Weighted cluster bounds for the extended Hubbard model on a two-dimensional net with pentagons and three sites per cell at n = 1

Spin-½ electrons move on an infinite two-dimensional lattice with sites A, B and C in each cell. Each cell's bonds, with the far end's cell offset in brackets, are of three types:
  α: A–C
  β: B–C, B–A(1,0)
  γ: A–C(0,1), C–A(1,1)
Coordination numbers are 4 for A and C, and 2 for B.

  H = Σ_bonds [−t T_ij + V q_i q_j] + Σ_sites (U/2) q_i²,

with T_ij = Σ_σ (c†_iσ c_jσ + h.c.) and q_i = n_i − 1. Here t = 1, V = 0.5 and U = 5. There is n = 1 electron per site, and e is the ground-state energy per site. How well do clusters of 2 to 8 sites bound e from below?

Bounds are rounded outwards (lower ones down, upper ones up), and levels are rounded down unless marked “about”. Unless stated otherwise, gaps and percentages come from the printed numbers.

Single bonds. Sharing each site's terms equally among its bonds writes H as a sum of two-site operators h.
  α, 1 per cell (1 = A, 2 = C): h = −T_12 + 0.5 q_1 q_2 + 0.625(q_1² + q_2²). With N = 0 to 4 electrons the lowest levels are 1.75, −0.375, 0.375 − 0.125√265 ≥ −1.6599, −0.375 and 1.75.
  β, 2 per cell (1 = B, 2 = C): h = −T_12 + 0.5 q_1 q_2 + 1.25 q_1² + 0.625 q_2². The levels are 2.375, 0.9375 − 0.0625√281 ≥ −0.1102, 0.6875 − 0.0625√1145 ≥ −1.4274, 0.9375 − 0.0625√281 ≥ −0.1102 and 2.375.
  γ, 2 per cell (1 = A, 2 = C): the same h as α.
The minima add, so e ≥ [−1.6599 + 2 × (−1.4274) + 2 × (−1.6599)]/3 = −2.6115.

Upper bounds come from trial states. Uncorrelated sites, filled at random so as to minimize just the on-site terms, have energy 0. A Hartree–Fock state in a tripled cell (local spins up to 0.41, hardly any net spin) gives e ≤ −0.5940. Separate strips holding 9/10 of the bonds, in matrix-product states of bond dimension 120, give e ≤ −0.6171. A gap is the distance from a lower bound to −0.6171, relative to the energy 0.6171 gained over the uncorrelated sites.

Anderson's clusters. Averaging a ground state over the lattice's symmetries keeps its energy and gives equivalent terms equal means. The equivalent sites are A ~ C. So if a cluster operator h has the same total coefficient, for each type of term, as one cell of H − μ Σ q_i, then 3e = ⟨h⟩, which is at least the lowest level λ of h over all sectors of particle number and Sᶻ. Each bound has its own best μ, and a cluster's means refer to a mixture of the lowest states of h with the right density. Several clusters (I, II, …) may share h, and then their λ add. In equal sharing, each of them counts once for every symmetric copy that it has per cell. The table gives the lower bound on e when each total is shared equally, and when the shares are optimized. Sites are named by position, so B10 is site B of cell (1,0).
row | sites | shape | bonds | largest sector | equal weights | optimized | gap | seconds
(a) | A00 B01 C01; A00 B00 C00 | path; path | 1β 1γ; 1α 1β | 9 | −1.7546 | −1.7356 | 181% | <0.1
(b) | A00 C00 B01 C01 | path | 1α 1β 1γ | 36 | −1.6197 | −1.5605 | 153% | <0.1
(c) | A00 B00 C00 A11 | star | 1α 1β 1γ | 36 | −1.4540 | −1.2501 | 103% | <0.1
(d) | A00 C00 B01 C01 A11 | 5-ring | 1α 2β 2γ | 100 | −1.1716 | −1.1690 | 89% | <0.1
(e) | A00 A01 B01 C01 A12 | star | 1α 1β 2γ | 100 | −1.2754 | −0.9819 | 59% | <0.1
(f) | A00 B00 C00 B01 C01 A11 | 5-ring, one dangling site | 1α 3β 2γ | 400 | −1.2000 | −1.1344 | 84% | 0.5
(g) | A00 A01 B01 C01 A11 A12 | tree | 1α 2β 2γ | 400 | −1.2685 | −0.9288 | 51% | 0.4
(h) | A00 C00 B01 C01 A11 A12 C12 | two 5-rings | 2α 2β 4γ | 1225 | −1.0603 | −1.0485 | 70% | 0.7
(i) | A00 A01 B01 C01 B02 C02 A12 | 5-ring, two dangling sites | 1α 3β 3γ | 1225 | −1.1378 | −0.9435 | 53% | 2
(j) | B00 C00 A10 A11 C11 B12 C12 A22 | two 5-rings | 1α 4β 4γ | 4900 | −1.1204 | −1.0546 | 71% | 3
With equal weights (f), (g) and (j) each lose to some smaller cluster. Optimized, (e) with 5 sites beats every equal-weight row. At equal size, optimized (e) beats (d), (g) beats (f) and (i) beats (h) despite having fewer bonds.

Number the sites as listed, from 1. Row (a) has bonds β 23, γ 13 in I and α 13, β 23 in II. Its optimized weights, at μ = 0, round to
  h on I = −1.33 T_23 − 2 T_13 + 0.07 q_1² + 3.27 q_3² + 1.67 q_2² + 0.67 q_2 q_3 + q_1 q_3.
  h on II = −T_13 − 0.67 T_23 + 0.03 q_1² + 1.63 q_3² + 0.83 q_2² + 0.5 q_1 q_3 + 0.33 q_2 q_3.
With 0, 1, 2, … electrons the lowest levels are about 6.68, 0.50, −2.69, −3.466, −2.69, 0.50, 6.68 on I; 3.32, 0.24, −1.36, −1.741, −1.36, 0.24, 3.32 on II. The proved minima give e ≥ [−3.4660 − 1.7407]/3 ≥ −1.7356.

Row (d) has bonds α 12, β 34 35, γ 14 25. Its optimized weights, at μ = 0.01, round to
  h = −T_12 − 2(T_34 + T_35)/2 − 2(T_14 + T_25)/2 + 2.38(q_1² + q_2²)/2 + 2.62(q_4² + q_5²)/2 + 2.5 q_3² + 0.5 q_1 q_2 + (q_3 q_4 + q_3 q_5)/2 + (q_1 q_4 + q_2 q_5)/2 − 0.23(q_1 + q_2)/2 + 0.21(q_4 + q_5)/2 − 0.01 q_3.
The levels are about 10.03, 5.36, 1.41, −0.99, −2.64, −3.507, −3.505, −1.15, 1.75, 5.41, 9.97. The proved minimum gives e ≥ −3.5069/3 ≥ −1.1690.

Row (e) has bonds α 24, β 34, γ 14 45. Its optimized weights, at μ = 0, round to
  h = −T_24 − 2 T_34 − 2(T_14 + T_45)/2 + 0.04(q_1² + q_5²)/2 + 0.02 q_2² + 4.94 q_4² + 2.5 q_3² + 0.5 q_2 q_4 + q_3 q_4 + (q_1 q_4 + q_4 q_5)/2.
The levels are about 10.00, 1.40, −2.61, −2.946, −2.937, −2.946, −2.937, −2.946, −2.61, 1.40, 10.00. The proved minimum gives e ≥ −2.9457/3 = −0.9819.

Row (g) has bonds α 24, β 34 35, γ 14 46. In its certificate, at μ = 0, h is the sum over rows of the coefficient times the average of the operators.
operators | equal share | mean at equal shares (uncertified) | optimized coefficient, rounded
T_ij on β bonds, total −2:
  T_34 | 1/2 | 0.55 | −1.94
  T_35 | 1/2 | 1.57 | −0.06
q_i² on A and C, total 5:
  q_1², q_6² | 2/5 | 0.19 | 0.05
  q_2² | 1/5 | 0.19 | 0.02
  q_4² | 1/5 | 0.42 | 4.9
  q_5² | 1/5 | 0.22 | 0.03
q_i q_j on β bonds, total 1:
  q_3 q_4 | 1/2 | −0.04 | −0.43
  q_3 q_5 | 1/2 | −0.19 | 1.43
The terms that leave no choice add −T_24 − 2(T_14 + T_46)/2 + 2.5 q_3² + 0.5 q_2 q_4 + (q_1 q_4 + q_4 q_6)/2.
The levels are about 10.00, 2.62, −2.05, −2.764, −2.787, −2.786, −2.786, −2.786, −2.787, −2.764, −2.05, 2.62, 10.00. The proved minimum gives e ≥ −2.7870/3 = −0.9290. A separate certificate, not shown, has less rounded coefficients, and its own minimum over all particle numbers gives −0.9288. Equal weights let ⟨T_35⟩ exceed ⟨T_34⟩ by 1.02, and the optimum brings both to about 1.06.

Reweighting (g) gains 0.3397, or 52% of its gap at equal weights. By the unrounded bounds of separate runs, reweighting only q_i² gives 45% of that gain, only T_ij gives 28%, only q_i q_j gives 15% and only q_i gives under 1%. Reweighting all but q_i² gives 31%, all but T_ij gives 81%, all but q_i q_j gives 99% and all but q_i gives over 99%.

The gap 0.3117 of (g) splits among the terms of H by the difference of their uncertified means:
term | coefficient per site | mean in the bound | in the best trial state | part of the gap
T_ij on α bonds | −1/3 | 0.7854 | 0.4238 | 0.121
T_ij on β bonds | −2/3 | 1.0587 | 0.8207 | 0.159
T_ij on γ bonds | −2/3 | 0.7854 | 0.5611 | 0.150
q_i² on A and C | 5/3 | 0.2673 | 0.2116 | −0.093
q_i² on B | 5/6 | 0.2158 | 0.1602 | −0.046
q_i q_j on α bonds | 1/6 | −0.0631 | −0.0256 | 0.006
q_i q_j on β bonds | 1/3 | −0.0936 | −0.0657 | 0.009
q_i q_j on γ bonds | 1/3 | −0.0631 | −0.0441 | 0.006

Result: −0.9288 ≤ e ≤ −0.6171, a gap of 51%. The lower bound comes from the separate certificate for row (g). The best mean-field energy found, −0.5940, is too high by 0.0231 to 0.3348.